18 + 2 unequal charges on the sphere S² with the Coulomb repulsion 1/r

20 classical particles lie on the unit sphere in ℝ³: 18 of kind A with charge q = 1 and 2 of kind B with charge q = 4. A pair at chord distance r has the energy qq′ times 1/r. Enclose the lowest total energy E₀.

Bounds are rounded outwards (lower ones down, upper ones up). Unless stated otherwise, gaps come from the printed bounds.

With t = x·y = 1 − r²/2, two unit charges have f(t) = 1/(2 − 2t)^(1/2). The zonal polynomials of S² are P₁ = t, P₂ = (3t² − 1)/2, P₃ = (5t³ − 3t)/2, P₄ = (35t⁴ − 30t² + 3)/8, … By the addition theorem, Σ_ij z_i z_j P_k(t_ij) ≥ 0 for any weights z.

First take z = q. Then any h = Σ c_k P_k ≤ f with c₁, c₂, … ≥ 0 gives E₀ ≥ [676c₀ − 50h(1)]/2, as Σq = 26 and Σq² = 50. That is the Delsarte–Yudin problem for M = 338/25 ≈ 13.52 equal particles. If their low multipoles vanished, a particle's partners would have Σ t^j = M⟨t^j⟩ − 1, with the uniform average ⟨t^j⟩, that is −1, 3.5067, −1, 1.704, −1, 0.9314, … The best h of degree m touches f at the nodes t of their Gauss or Radau rule, with weights w, and proves 25 Σ w f. The table uses the unrounded t and w.
m | t (w) | f(t) | lower bound
1 | −0.080 (12.52) | 0.6805 | 212.9
2 | −1 (3.06), 0.218 (9.46) | 0.5000, 0.7994 | 227.3
3 | −0.629 (5.96), 0.419 (6.56) | 0.5541, 0.9275 | 234.66
4 | −1 (1.23), −0.409 (5.9), 0.489 (5.39) | 0.5000, 0.5958, 0.9896 | 236.63
5 | −0.873 (2.29), −0.299 (5.21), 0.508 (5.03) | 0.5167, 0.6204, 1.008 | 236.99

A single h touches f at the same t for all pairs, whatever their charges. Instead give pairs of the kinds a and b their own h_ab = c_ab + Σ G_k[a, b] P_k ≤ f. If the matrices G_k are positive semidefinite, each multipole term T_k = ½ Σ_ij q_i q_j G_k[a_i, a_j] P_k(t_ij) is nonnegative, and E is a constant plus Σ_pairs qq′(f − h_ab) + Σ T_k. A certificate of degree 4, checked in interval arithmetic, is
h_AA = 0.85062 + 0.5966 P₁ + 0.3762 P₂ + 0.2086 P₃ + 0.0783 P₄
h_AB = 0.8229 + 0.5006 P₁ + 0.2528 P₂ + 0.0976 P₃ + 0.022 P₄
h_BB = 0.78969 + 0.4201 P₁ + 0.1699 P₂ + 0.0457 P₃ + 0.0062 P₄
The G_k pass an exact positivity test, with determinants 3.1×10⁻⁵, 8.5×10⁻⁶, 7.3×10⁻⁶, 1.5×10⁻⁶. The constant is qq′c_ab for each pair, less ½q² Σ_k G_k[a, a] for each particle:
E₀ ≥ 153 × 0.85062 + 144 × 0.8229 + 16 × 0.78969 − 9 × 1.2597 − 16 × 0.6419 = 239.6698.

Semidefinite programs give the best certificates. The middle columns are the dual optimum's nearest shell with at least 0.05 partners, as t (partners), and are uncertified.
degree | A around A | A around B | B around B | lower bound | seconds
1 | −0.006 (17) | −0.134 (18) | −0.278 (1) | 213.4 | 0.06
2 | 0.318 (13.03) | 0.133 (13.16) | −0.096 (1) | 228.3 | 0.08
4 | 0.637 (6.71) | 0.325 (9.95) | −0.035 (0.25) | 239.67 | 0.1
5 | 0.69 (5.34) | 0.37 (9.38) | −0.793 (1) | 241.21 | 0.1
7 | 0.718 (4.41) | 0.452 (7.14) | −0.911 (1) | 242.104 | 0.2
12 | 0.72 (4.36) | 0.455 (7.06) | −0.919 (1) | 242.1258 | 0.4
20 | 0.72 (4.33) | 0.457 (6.96) | −0.92 (0.99) | 242.1354 | 0.7

The best of 800 numerical descents (point group C2v) has its nearest pairs in these ranges (up to four in a row).
pairs | t (partners) | energy of all such pairs
A around A | 0.78 to 0.64 (4.33), 0.5 (0.22), 0.27 to 0.002 (4.67), −0.07 to −0.08 (0.89) | 126.4187
A around B | 0.47 to 0.43 (7), −0.12 to −0.21 (6), −0.72 to −0.74 (4), −1 (1) | 106.4323
B around B | −0.46 (1) | 9.3721
So 242.1354 ≤ E₀ ≤ 242.2231. Relative to the correlation energy (the 70.78 saved over random positions), the gap is 7.4% with a single h of degree 5, and with matrices 41% at degree 1, 20% at 2, 3.6% at 4, 1.4% at 5, 0.17% at 7, 0.14% at 12 and 0.12% at 20.

From unrounded values, the last gap comes from f − h on AA pairs (52%), T₁₁ (8%), T₁₃ (7%), T₄ (5%) and other terms, each no larger (28% in all). In the degree-20 certificate, the top eigenvectors of G₁, G₂, …, times the charges, weight a B 3.16, 2.38, 1.5, 0.55, −0.35, −1.18, −1.74 times as much as an A, against the charge ratio 4.